Proving the ground-state spin of a seven-site cluster with 12 bonds as the repulsion varies

The seven sites have one orbital each, and the 12 bonds are 1–2–…–7, 1–7, 2–5, 3–6, 3–7, 4–7 and 5–7. The Hamiltonian is H = −t Σ hᵢⱼ + U Σ nᵢ↑nᵢ↓ + V Σ (nᵢ − 1)(nⱼ − 1), where hᵢⱼ = Σσ (c†ᵢσ cⱼσ + h.c.) hops along a bond. Here t = 1 and V = 1.5 on the bonds, so energies are in units of t.

E(S) is the finite model's lowest energy with five electrons and total spin S. Which spin is lowest at each point of 3 ≤ U ≤ 24?

Lower bounds are rounded down, intervals where the spin is proved are rounded inwards, and those that contain a crossing outwards. Percentages come from the printed intervals.

The one-electron levels are −3.625, −0.813, 0 (three times), 1.801 and 2.637, so five free electrons leave an open shell, with one in the three orbitals at 0. Values on a grid prove nothing in between, but each E is a minimum of functions linear in U, and so is concave. It therefore lies above the chord through any two lower bounds, between their points, and below the straight line ⟨H(U)⟩ of any one trial state, whose slope is that state's number of doubly occupied sites. The lower bounds below come from verified Cholesky factorizations (the numbers of multiplets are 490 for S = 1/2 and 224 for S = 3/2; 1.2 s in all), and the lines from the lowest state at each point, rounded upwards.

U | E(1/2) ≥ | line above E(1/2) | E(3/2) ≥ | line above E(3/2) | other spins ≥
3 | −8.0190 | −11.7941 + 1.2584U | −7.2895 | −9.0136 + 0.5748U | −3.7304
5 | −6.1646 | −8.4662 + 0.4604U | −6.3067 | −8.3489 + 0.4085U | −3.7304
6 | −5.7853 | −7.4632 + 0.2797U | −5.9368 | −7.9335 + 0.3328U | −3.7304
8 | −5.3893 | −6.6994 + 0.1638U | −5.3958 | −7.1276 + 0.2165U | −3.7304
10 | −5.1070 | −6.3206 + 0.1214U | −5.0578 | −6.2284 + 0.1171U | −3.7304
12 | −4.8949 | −6.0037 + 0.0925U | −4.8597 | −5.8636 + 0.0837U | −3.7304
14 | −4.7316 | −5.7413 + 0.0722U | −4.7163 | −5.5737 + 0.0613U | −3.7304
16 | −4.6026 | −5.5238 + 0.0576U | −4.6082 | −5.3707 + 0.0477U | −3.7304
18 | −4.4987 | −5.3422 + 0.0469U | −4.5230 | −5.2071 + 0.0381U | −3.7304
24 | −4.2822 | −4.9475 + 0.0278U | −4.3510 | −4.8686 + 0.0216U | −3.7304

The lines above E(3/2) from U = 18 and 24 meet at U ≈ 20.5152, at a height of −4.4255. The nearest rival chord, under E(1/2), is at −4.4079 there and clears both ends too, so S = 3/2 on that whole interval. Between U = 10 and 8, the chord under E(3/2) minus the line −6.3206 + 0.1214U above E(1/2) goes from 0.0488 to −0.0464, which gives S = 1/2 from 10 down to 8.98. Between U = 16 and 14, the chord under E(1/2) minus the line −5.3707 + 0.0477U above E(3/2) goes from 0.0049 to −0.0287, which gives S = 3/2 from 16 down to 15.71. The points were chosen one at a time, each near the middle of a long stretch that was still open. Using every interval's chords and the lines from its two ends, they decide this much:

point added | proved | share of the range left open
3 and 24 | S = 1/2 on (3, 3.65); S = 3/2 on (23.57, 24) | 95%
12 | S = 1/2 on (3, 3.73) and (11.81, 12.67); S = 3/2 on (21.7, 24) | 81%
16 | S = 1/2 on (3, 3.73) and (11.81, 13.14); S = 3/2 on (15.81, 16.64) and (20.32, 24) | 69%
8 | S = 1/2 on (3, 3.82) and (11.19, 13.14); S = 3/2 on (7.98, 8.06), (15.81, 16.64) and (20.32, 24) | 65%
6 | S = 1/2 on (3, 3.9) and (11.19, 13.14); S = 3/2 on (5.64, 8.06), (15.81, 16.64) and (20.32, 24) | 53%
18 | S = 1/2 on (3, 3.9) and (11.19, 13.14); S = 3/2 on (5.64, 8.06) and (15.81, 24) | 36%
10 | S = 1/2 on (3, 3.9) and (8.98, 13.14); S = 3/2 on (5.64, 8.08) and (15.81, 24) | 25%
14 | S = 1/2 on (3, 3.9) and (8.98, 14.78); S = 3/2 on (5.64, 8.08) and (15.71, 24) | 17%
5 | S = 1/2 on (3, 3.95) and (8.98, 14.78); S = 3/2 on (4.73, 8.08) and (15.71, 24) | 12%

The doublet and the quartet cross somewhere in 3.95 ≤ U ≤ 4.73. At U = 5 their lines' slopes are 0.4604 and 0.4085, so raising U favours the quartet. The quartet and the doublet cross somewhere in 8.08 ≤ U ≤ 8.98. At U = 8 their lines' slopes are 0.2165 and 0.1638, so raising U favours the doublet. The doublet and the quartet cross somewhere in 14.78 ≤ U ≤ 15.71. At U = 16 their lines' slopes are 0.0576 and 0.0477, so raising U favours the quartet.